Temple and Schur bounds for Cu₃Fe₂ as a 5-site fragment of the triangular lattice

Sites 1, 2, 3 are Cu²⁺ (s = 1/2); sites 4, 5 are Fe³⁺ (s = 5/2). H = Σ J Sᵢ·Sⱼ over 5 bonds (model values, cm⁻¹):
J = 60 on 1–4
J = 20 on 3–4
J = 10 on 4–5
J = −10 on 1–3, 2–3
Bound E(S), the lowest energy of total spin S, and find the ground state's spin.

Bounds are rounded outwards (lower ones down, upper ones up), and the squared elements w and the terms of Schur's sum are rounded up. Errors and differences come from the printed numbers.

With S(…) summing spins, H is H₀ = 60 S₁·S₄ + 10 S(1,4)·S(3,5) plus V = −20 S₁·S₃ − 10 S₁·S₅ − 10 S₂·S₃ + 10 S₃·S₄. If S(1,4), S(3,5) and S(1,3,4,5) have spins a, b and c, H₀ has Kambe's levels ε = 25 a(a+1) − 5 b(b+1) + 5 c(c+1) − 285. Piece by piece,
  −20 S₁·S₃ ≥ −20×(1/2)×(1/2) = −5
  −10 S₁·S₅ ≥ −10×(1/2)×(5/2) = −12.5
  −10 S₂·S₃ ≥ −10×(1/2)×(1/2) = −2.5
  10 S₃·S₄ ≥ −10×(1/2)×(5/2 + 1) = −17.5
So V ≥ −5 − 12.5 − 2.5 − 17.5 = −37.5.

By Weyl, a sector's nth level is at least its nth ε − 37.5; ρ is this bound for n = 2. Its first Kambe state has ⟨H⟩ = η ≥ E, where each bond of V adds J × projection factors × the dot product of the groups it joins. V's squared elements w to other states follow from 6j symbols, and only nonzero ones are listed. Temple gives E ≥ η − Σw/(ρ − η) if η < ρ. The Schur complement gives E ≥ L if L < ρ and Σ w/(ε − 37.5 − L) ≤ η − L.

S = 3/2, 8 multiplets: (a, b, c) = (2, 3, 1) at ε = −185, (2, 3, 2) at −165, (2, 2, 1) at −155, (2, 2, 2) at −135, …
  η = −185 − 20×(−1/6)×(1/6)×(−8) − 10×(−1/6)×(5/6)×(−8) − 10×(1/3)×(1/2) + 10×(1/6)×(7/6)×(−8) = −1960/9, between −217.778 and −217.777, and ρ = −202.5.
  To (2, 3, 2) at −165: w = 10²×1/24 < 4.167
  To (2, 2, 1) at −155: w = (−2×20 + 2×10 + 3×10 − 14×10)²×7/2592 < 45.65
  To (2, 2, 2) at −135: w = 10²×1/96 < 1.042
  To (3, 3, 1) at −35: w = (−20 − 5×10 − 10)²×5/324 < 98.77
  To (3, 2, 1) at −5: w = (−20 + 10 − 10)²×1/1296 < 0.3087
  Temple: E ≥ −217.778 − 149.9377/15.277 ≥ −227.60, worse than Weyl's −222.5.
  Schur: L = −220.35 works, as 4.167/17.85 + 45.65/27.85 + 1.042/47.85 + 98.77/147.85 + 0.3087/177.85 ≤ 0.234 + 1.64 + 0.022 + 0.669 + 0.002 = 2.567 ≤ 2.572.

S = 1/2, 6 multiplets: (a, b, c) = (2, 3, 1) at ε = −185, (2, 2, 0) at −165, (2, 2, 1) at −155, (3, 3, 0) at −45, …
  η = −185 − 20×(−1/6)×(1/6)×(−8) − 10×(−1/6)×(5/6)×(−8) − 10×(1/3)×(−1) + 10×(1/6)×(7/6)×(−8) = −1915/9, between −212.7778 and −212.7777, and ρ = −202.5.
  To (2, 2, 0) at −165: w = 10²×7/48 < 14.584
  To (2, 2, 1) at −155: w = (−20 + 10 − 3×10 − 7×10)²×7/648 < 130.71
  To (3, 3, 1) at −35: w = (−20 − 5×10 − 10)²×5/324 < 98.766
  To (3, 2, 1) at −5: w = (−20 + 10 − 10)²×1/1296 < 0.30865
  Temple: E ≥ −212.7778 − 244.36865/10.2777 ≥ −236.56, worse than Weyl's −222.5.
  Schur: L = −219.22 works, as 14.584/16.72 + 130.71/26.72 + 98.766/146.72 + 0.30865/176.72 ≤ 0.8723 + 4.8919 + 0.6732 + 0.0018 = 6.4392 ≤ 6.4422.

Diagonalization certifies −219.07487 ≤ E(3/2) ≤ −219.07486. Errors from that upper end, relative to η − E ≈ −217.777 + 219.07486 = 1.29786, with Schur and Ritz keeping the lowest Kambe states exactly:
  Weyl: ≥ −222.5 (264%)
  Temple: ≥ −227.60 (657%)
  1 state: ≥ −220.35 (98.2%), ≤ −217.777 (100%)
  2 states: ≥ −220.37 (99.8%), ≤ −217.90 (91%)
  3 states: ≥ −219.20 (9.6%), ≤ −218.64 (34%)
  5 states: ≥ −219.0788 (0.30%), ≤ −219.061 (1.1%)
  7 states: ≥ −219.07488 (<0.01%), ≤ −219.07484 (<0.01%)
Schur's bound holds at every size, but need not rise with it.
Second-order perturbation theory, −217.777 − 4.167/20 − 45.65/30 − 1.042/50 − 98.77/150 − 0.3087/180 ≈ −220.19, is too low by 86% of η − E.

For other spins Weyl gives E(5/2) ≥ −202.5 from (2, 3, 2), E(7/2) ≥ −172.5 from (2, 3, 3), E(9/2) ≥ −132.5 from (2, 3, 4), and no less for the rest. That leaves S = 1/2 and 3/2 open. With every sector diagonalized, E(3/2) ≤ −219.07486 and any other spin has E ≥ −215.473, so 3/2 is lowest, by at least 3.60186 cm⁻¹.